Bounds on the magnetization curve of the spin-1/2 Heisenberg antiferromagnet on a partly bond-decorated trellis lattice, J = (1, 3/4, 1/2)

Spins 1/2 sit on the infinite trellis lattice with an extra site on each bond of one kind. Its 2D cell has four sites (A1, A2, B1, B2), and B2(1,0) is B2 shifted by (1,0) cells. Each cell's seven bonds form three symmetry classes:
class 1, J₁ = 1: A1–B2, A1–B2(1,0), A2–B1, A2–B1(1,0) (making chains)
class 2, J₂ = 3/4: A1–A2, A1–A2(1,0) (original bonds, making chains)
class 3, J₃ = 1/2: A1–A2(0,1) (original bonds, making dimers)
H = Σ J Sᵢ·Sⱼ − h Σ Sᶻᵢ counts each bond once, with ħ = 1. Bound the ground-state energy per site e at every h ≥ 0, and the field h* at which all spins become polarized.

Decimal bounds and ranges are rounded outwards (lower ends down, upper ends up). Gaps come from the rounded bounds.

Let c₁, c₂, c₃ be the mean of ⟨S·S⟩ over each class, and m that of ⟨Sᶻ⟩, which by site letter is m = (1/2)m(A) + (1/2)m(B). Then e = c₁ + (3/8)c₂ + (1/8)c₃ − hm. A piece with total spin T has Tᶻ ≤ T, so any rising line under its levels, plotted against T, is an operator inequality in Tᶻ. Averaged over the piece's symmetry copies, it holds for these means in any state. S₁, S₂, … are a piece's spins as listed, and a sum of spins shares its letter with its quantum number.

The bond A1–B2 has levels −3/4, 1/4 at T = 0, 1, so c₁ ≥ max[−3/4, m(A) + m(B) − 3/4].
The bond A1–A2 likewise gives c₂ ≥ max[−3/4, 2m(A) − 3/4].
The bond A1–A2(0,1) likewise gives c₃ ≥ max[−3/4, 2m(A) − 3/4].
(a) On the five-arm star {A1, A2, B2, A2(1,0), A2(0,1), B2(1,0)}, K = S₂+…+S₆ and T = S₁+K give S₁·K = (1/2)T(T+1) − (1/2)K(K+1) − 3/8. Its lowest level for each T is −3/4, −5/4, −7/4, 5/4 at T = 0, 1, 2, 3, and Tᶻ averages to 4m(A) + 2m(B). So
  2c₁ + 2c₂ + c₃ ≥ max[−7/4, 12m(A) + 6m(B) − 31/4].
(b) On the two-arm star {A1, B2, B2(1,0)}, K = S₂+S₃ and T = S₁+K give S₁·K = (1/2)T(T+1) − (1/2)K(K+1) − 3/8. Its lowest level for each T is −1, 1/2 at T = 1/2, 3/2, and Tᶻ averages to m(A) + 2m(B). So
  2c₁ ≥ max[−1, (3/2)m(A) + 3m(B) − 7/4].
(c) On the four-arm star {A1, A2, B2, A2(1,0), B2(1,0)}, K = S₂+S₃+S₄+S₅ and T = S₁+K give S₁·K = (1/2)T(T+1) − (1/2)K(K+1) − 3/8. Its lowest level for each T is −1, −3/2, 1 at T = 1/2, 3/2, 5/2, and Tᶻ averages to 3m(A) + 2m(B). So
  2c₁ + 2c₂ ≥ max[−3/2, (15/2)m(A) + 5m(B) − 21/4].

Minimizing e under these, with c₁ ≤ 1/4, c₂ ≤ 1/4, c₃ ≤ 1/4, |m(A)| ≤ 1/2 and |m(B)| ≤ 1/2, gives a broken line:
h | optimal c₁, c₂, c₃ | optimal m(A), m(B) | e ≥
0 to 5/4 | −1/2, −1/4, −1/4 | 0, 1/4 | −5/8 − (1/8)h
5/4 to 11/6 | −2/7, −13/28, −1/4 | 1/7, 9/28 | −55/112 − (13/56)h
11/6 to 8/3 | −1/4, −5/12, −5/12 | 1/6, 1/3 | −11/24 − (1/4)h
8/3 to 7/2 | −1/20, −11/20, −11/20 | 1/10, 1/2 | −13/40 − (3/10)h
above 7/2 | 1/4, 1/4, 1/4 | 1/2, 1/2 | 3/8 − (1/2)h
As e is concave in h, and its slope is at least −1/2, only the corners need proof, each by a positive combination of the inequalities:
  h = 0: e = (1/8)(2c₁ + 2c₂ + c₃) + (5/8)c₁ + (1/8)(c₁ + c₂) ≥ −7/32 − 5/16 − 3/32 = −5/8
  h = 5/4: e = (5/8)(c₁ − m(A) − m(B)) + (1/8)(2c₁ + 2c₂ + c₃) + (1/8)(c₁ + c₂) ≥ −15/32 − 7/32 − 3/32 = −25/32
  h = 11/6: e = (5/12)(c₁ − m(A) − m(B)) + (1/8)(c₂ − 2m(A)) + (1/8)(2c₁ + 2c₂ + c₃) + (1/12)(4c₁ − 3m(A) − 6m(B)) ≥ −5/16 − 3/32 − 7/32 − 7/24 = −11/12
  h = 8/3: e = (19/72)(c₂ − 2m(A)) + (5/72)(c₃ − 2m(A)) + (1/18)(2c₁ + 2c₂ + c₃) + (2/9)(4c₁ − 3m(A) − 6m(B)) ≥ −19/96 − 5/96 − 7/72 − 7/9 = −9/8
  h = 7/2: e = (1/4)(−m(B)) + (3/8)(c₂ − 2m(A)) + (1/8)(c₃ − 2m(A)) + (1/4)(4c₁ − 3m(A) − 6m(B)) ≥ −1/8 − 9/32 − 3/32 − 7/8 = −11/8

Trial states give upper bounds. In the cone state the spins have azimuth 0° at A1, 180° at A2, 0° at B1, 180° at B2 in every cell, and one polar angle θ. So e ≤ −(3/8) sin²θ + (3/8) cos²θ − (1/2)h cos θ, which is least at cos θ = (1/3)h, up to 1.
State 1 has A1 and B1 down and the rest up: c₁ = −1/4, c₂ = −1/4, c₃ = −1/4 and m = 0, so e ≤ −3/8.
State 2 has all spins up: c₁ = 1/4, c₂ = 1/4, c₃ = 1/4 and m = 1/2, so e ≤ 3/8 − (1/2)h.

The pieces are added one at a time below. Gaps are relative to 0.375, the size of the trial energy at h = 0. The last column is what the inequalities allow once e is at most the trial energy, before that is rounded.
h | e ≥ from bonds | with (a) | with (b) | with (c) | e ≤ | gap | m over its saturated value
0 | −1.125 | −0.813 | −0.657 | −0.625 | −0.375 (state 1) | 67% | ≤ 0.57
0.5 | −1.125 | −0.813 | −0.719 | −0.688 | −0.395 (cone) | 78% | ≤ 0.66
1 | −1.125 | −0.813 | −0.782 | −0.750 | −0.458 (cone) | 78% | ≤ 0.74
1.5 | −1.125 | −0.875 | −0.858 | −0.840 | −0.562 (cone) | 74% | ≤ 0.82
2 | −1.125 | −1.000 | −0.959 | −0.959 | −0.708 (cone) | 67% | 0.08 to 0.89
2.5 | −1.250 | −1.157 | −1.084 | −1.084 | −0.895 (cone) | 50% | 0.21 to 0.96
3 | −1.375 | −1.313 | −1.225 | −1.225 | −1.125 (state 2) | 27% | 0.39 to 1.00

Above h = 7/2 the lower bound equals the polarized state's energy, so h* ≤ 7/2. The cone is lower than that state up to h = 3. Small tilts εu, with u = 5, −5, 2, −2 on A1, A2, B1, B2, do better. As Σ(uᵢ − uⱼ)² is 196, 200 and 100 by class, they change a cell's energy by ε²/2 times hΣSᵢuᵢ² − ΣJSᵢSⱼ(uᵢ − uⱼ)² = 29h − 99, which is negative for h < 99/29. So 3.413 ≤ h* ≤ 3.500.